Boundary terms in a cluster bound for the Hubbard model on the square lattice of plaquettes at n = 1

Spin-½ electrons move on an infinite two-dimensional lattice with sites A, B, C and D in each cell. Each cell's bonds, with the far end's cell offset in brackets, are of two types:
  α (in plaquettes): A–B, A–C, B–D, C–D, with t = 1
  β (between plaquettes): B–A(1,0), D–C(1,0), C–A(0,1), D–B(0,1), with t = 0.8
Each site has four bonds.

  H = −Σ_bonds t T_ij + Σ_sites (U/2) q_i²,

with T_ij = Σ_σ (c†_iσ c_jσ + h.c.) and q_i = n_i − 1. Here U = 1. There is n = 1 electron per site, and e is the ground-state energy per site.

Take the cluster A00 B00 D00 A10, with sites numbered 1 to 4 in that order. Sites are named by position, so B10 is site B of cell (1,0). Which equalities between the means of equivalent operators raise its lower bound on e most, starting from equal weights?

Bounds are rounded outwards (lower ones down, upper ones up), and a tiny safety margin can shift even round values. Gaps and percentages come from the printed numbers.

Averaging a ground state over the lattice's symmetries keeps its energy and gives equivalent terms equal means. All sites are equivalent. So if a cluster operator h has the same total coefficient, for each type of term, as one cell of H, then 4e = ⟨h⟩, which is at least the lowest level λ of h over all sectors of particle number and Sᶻ. Particle–hole symmetry makes a chemical potential unnecessary. A cluster's means refer to the lowest state of h, or to a mixture if there are several. The cluster has the bonds α 12 23, β 24. Equal weights give
  h = −2(T_12 + T_23) − 3.2 T_24 + 0.5(q_1² + q_2² + q_3² + q_4²),
and e ≥ −1.9788. The largest sector has 36 states. Some of the means that should agree are (uncertified)
  q_1² 0.176, q_2² 0.478, q_3² 0.176, q_4² 0.382.

Upper bounds come from trial states. Uncorrelated sites, filled at random so as to minimize just the on-site terms, have energy 0. A Hartree–Fock state in a doubled cell (local spins up to 0.07, hardly any net spin) gives e ≤ −1.2169. Separate strips holding 7/8 of the bonds, in matrix-product states of bond dimension 50, give e ≤ −1.0970. A gap is the distance from a lower bound to −1.2169, relative to the energy 1.2169 gained over the uncorrelated sites.

If operators F and G are equivalent in the lattice, a multiple of F − G may be added to h, and the best one forces ⟨F⟩ = ⟨G⟩. We write X_ij = Σ_σ (c†_iσ c_jσ + h.c.)(n_i,−σ − ½). For the two types of operator whose means disagree most, among simple ones on up to three orbitals, imposing just the most violated relation gives
  q_2² − q_1², with mean 0.302: e ≥ −1.9379;
  X_34 − X_43, with mean 0.122: e ≥ −1.9630.
Each step below makes such trials and keeps the best, reoptimizing all coefficients. An arrow is a translation, and ~ another symmetry.
step | F | G | their sites | ⟨F⟩, ⟨G⟩ before | both after | lower bound | its rise as a share of the starting gap
1 | q_2² | q_1² | B00 ~ A00 | 0.478, 0.176 | 0.463 | −1.9379 | 5.4%
2 | q_1² | q_3² | A00 ~ D00 | 0.463, 0.177 | 0.452 | −1.9092 | 3.8%
3 | q_1² | q_4² | A00 → A10 | 0.452, 0.362 | 0.442 | −1.9001 | 1.2%
4 | X_43 | X_34 | A10 D00 ~ D00 A10 | 0.041, −0.015 | 0.038 | −1.9001 | 0%
5 | X_31 | X_13 | D00 A00 ~ A00 D00 | 0.031, 0.017 | 0.026 | −1.9001 | 0%

Steps 4 and 5 bring in operators that h did not contain. Rounded to three decimals, which removes steps 4 and 5, the final certificate adds to h
  1.5(q_2² − q_1²) + 0.5(q_1² − q_3²) + 0.5(q_1² − q_4²).
With 0, 1, 2, … electrons the lowest levels are about 2.00, −3.39, −7.600, −7.600, −7.600, −7.600, −7.600, −3.39, 2.00. The proved minimum gives e ≥ −7.6001/4 ≥ −1.9001.

Optimizing the weights of H's terms imposes 4 relations and gives −1.9001. Whole families, with S_i the spin at i, P_ij = c†_i↑ c†_i↓ c_j↓ c_j↑ + h.c. and Y_ij = Σ_σ (c†_iσ c_jσ + h.c.)(n_i,−σ − n_j,−σ)², add next to nothing to that. The trials were of q_i q_j, S_i·S_j, P_ij, X_ij, Y_ij, q_i² q_j², q_k² T_ij and q_k² S_i·S_j, alone and in combination.

The gap 0.6832 of the best bound splits among the terms of H by the difference of their uncertified means:
term | coefficient per site | mean in the bound | in the best trial state | part of the gap
q_i² | 0.5 | 0.442 | 0.489 | 0.024
T_ij on α bonds | −1 | 0.930 | 0.872 | 0.058
T_ij on β bonds | −0.8 | 1.488 | 0.737 | 0.601

Result: −1.9001 ≤ e ≤ −1.2169, a gap of 56%. The lower bound comes from step 5, as worked above.